The one-dimensional exponential model of He₂

Four electrons on a continuous line repel by w(r) = exp(−r/2), in atomic units. Fixed nuclei of charges 2 and 2 at x = −2.5 and 2.5 attract each with v(x) = −2 exp(−|x + 2.5|/2) − 2 exp(−|x − 2.5|/2). E is the lowest singlet, and E′ the lowest triplet. Nuclear repulsion is not included.

Bounds, including those on v and orbital energies, are rounded outwards (lower ones down, upper ones up). Gaps come from the printed numbers.

Cutting the line at ±18 with Neumann conditions can only lower E, and v ≥ −0.001 outside. With one, two, three or four electrons out there, their repulsion dropped and the rest bounded as below, the energy is at least −3.656 − 0.001 = −3.657, −2.876 − 2 × 0.001 = −2.878, −1.514 − 3 × 0.001 = −1.517 or −4 × 0.001 = −0.004. So a lower bound for |x| < 18 holds on the whole line, up to −3.657.

At the nuclei, v(2.5) = −2 exp(−2.5) − 2 = −2.164. Inside the cuts, orbitals 1 to 6 have energies of at least −1.514, −1.473, −0.933, −0.656, −0.413, −0.208. Dropping w gives E ≥ −2 × 1.514 − 2 × 1.473 = −5.974.

A preliminary trial state gives E ≤ −4.25. Bazley's inequality w ≥ P[P(w + c)⁻¹P]⁻¹P − c holds for any projection P and shift c > 0. If P keeps the orbital products with energy under the cutoff −4.25 + 6c, all others stay at or above −4.25, and a finite matrix gives the bound. Projected singly, the pairs in the orbitals (1,1,2,2), even or odd under exchange, would trade means for harmonic means:
pair | number | ⟨w⟩ | 1/⟨1/(w + 0.02)⟩ − 0.02
(1,1) even | 1 | 0.390 | 0.177
(1,2) odd | 3 | 0.387 − 0.266 ≈ 0.121 | 0.090
(1,2) even | 1 | 0.387 + 0.266 ≈ 0.653 | 0.563
(2,2) even | 1 | 0.392 | 0.153
First order is about −5.974 + 0.390 + 3 × 0.121 + 0.653 + 0.392 ≈ −4.176. The cutoff −4.13 keeps 40 singlets and gives −4.312. The best trial state's main configurations in the first eight orbitals have these uncertified weights.
orbitals | energy | in that matrix's lowest state | in the best trial state
(1,1,2,2) | −2 × 1.514 − 2 × 1.473 = −5.974 | 0.9092 | 0.8964
(1,1,2,4) | −2 × 1.514 − 1.473 − 0.656 = −5.157 | 0.0354 | 0.0363
(1,2,2,3) | −1.514 − 2 × 1.473 − 0.933 = −5.393 | 0.0361 | 0.0289
(1,2,2,5) | −1.514 − 2 × 1.473 − 0.413 = −4.873 | 0.0130 | 0.0189
(1,1,2,6) | −2 × 1.514 − 1.473 − 0.208 = −4.709 | 0.0025 | 0.0044
(1,2,3,4) | −1.514 − 1.473 − 0.933 − 0.656 = −4.576 | 0.0009 | 0.0027
(2,2,3,3) | −2 × 1.473 − 2 × 0.933 = −4.812 | 0.0008 | 0.0014
all others | – | 0.0021 | 0.0110

Rayleigh–Ritz with walls at ±18 gives upper bounds, and gaps are relative to w's effect, 1.71.
c | cutoff | Neumann states | lower | upper | gap | time
0.02 | −4.13 | 40 | −4.312 | −4.251 | 3.6% | 0.10 s
0.1 | −3.65 | 105 | −4.287 | −4.258 | 1.7% | 0.14 s
0.2 | −3.05 | 286 | −4.277 | −4.261 | 0.94% | 0.25 s
0.3 | −2.45 | 709 | −4.2719 | −4.2624 | 0.56% | 0.78 s
So −4.2719 ≤ E ≤ −4.2624. Removing electrons in turn (the least spin is lowest, by Lieb–Mattis) leaves He₂⁺ in [−3.6541, −3.6506], costing 0.6083 to 0.6213, then He₂²⁺ in [−2.87543, −2.87540], costing 0.77517 to 0.77870, then He₂³⁺ in [−1.51389, −1.51387], costing 1.36151 to 1.36156.

The same method encloses the other state.
state | bound without w (inside the cuts) | main orbitals and weight | lower | upper | minus E
lowest triplet | −5.434 | (1,1,2,3), 55% | −3.8440 | −3.8373 | [0.4184, 0.4346]

Moving the two nuclei gives:
distance | nuclear repulsion | that plus E | E′ − E
4 | 4w(4) = 0.5413 | [−3.9337, −3.9247] | [0.4031, 0.4241]
4.5 | 4w(4.5) = 0.4216 | [−3.945, −3.930] | [0.409, 0.437]
5 | 4w(5) = 0.32834 | [−3.9436, −3.9340] | [0.4184, 0.4346]
5.5 | 4w(5.5) = 0.2557 | [−3.950, −3.934] | [0.409, 0.444]
6.5 | 4w(6.5) = 0.1551 | [−3.953, −3.935] | [0.408, 0.446]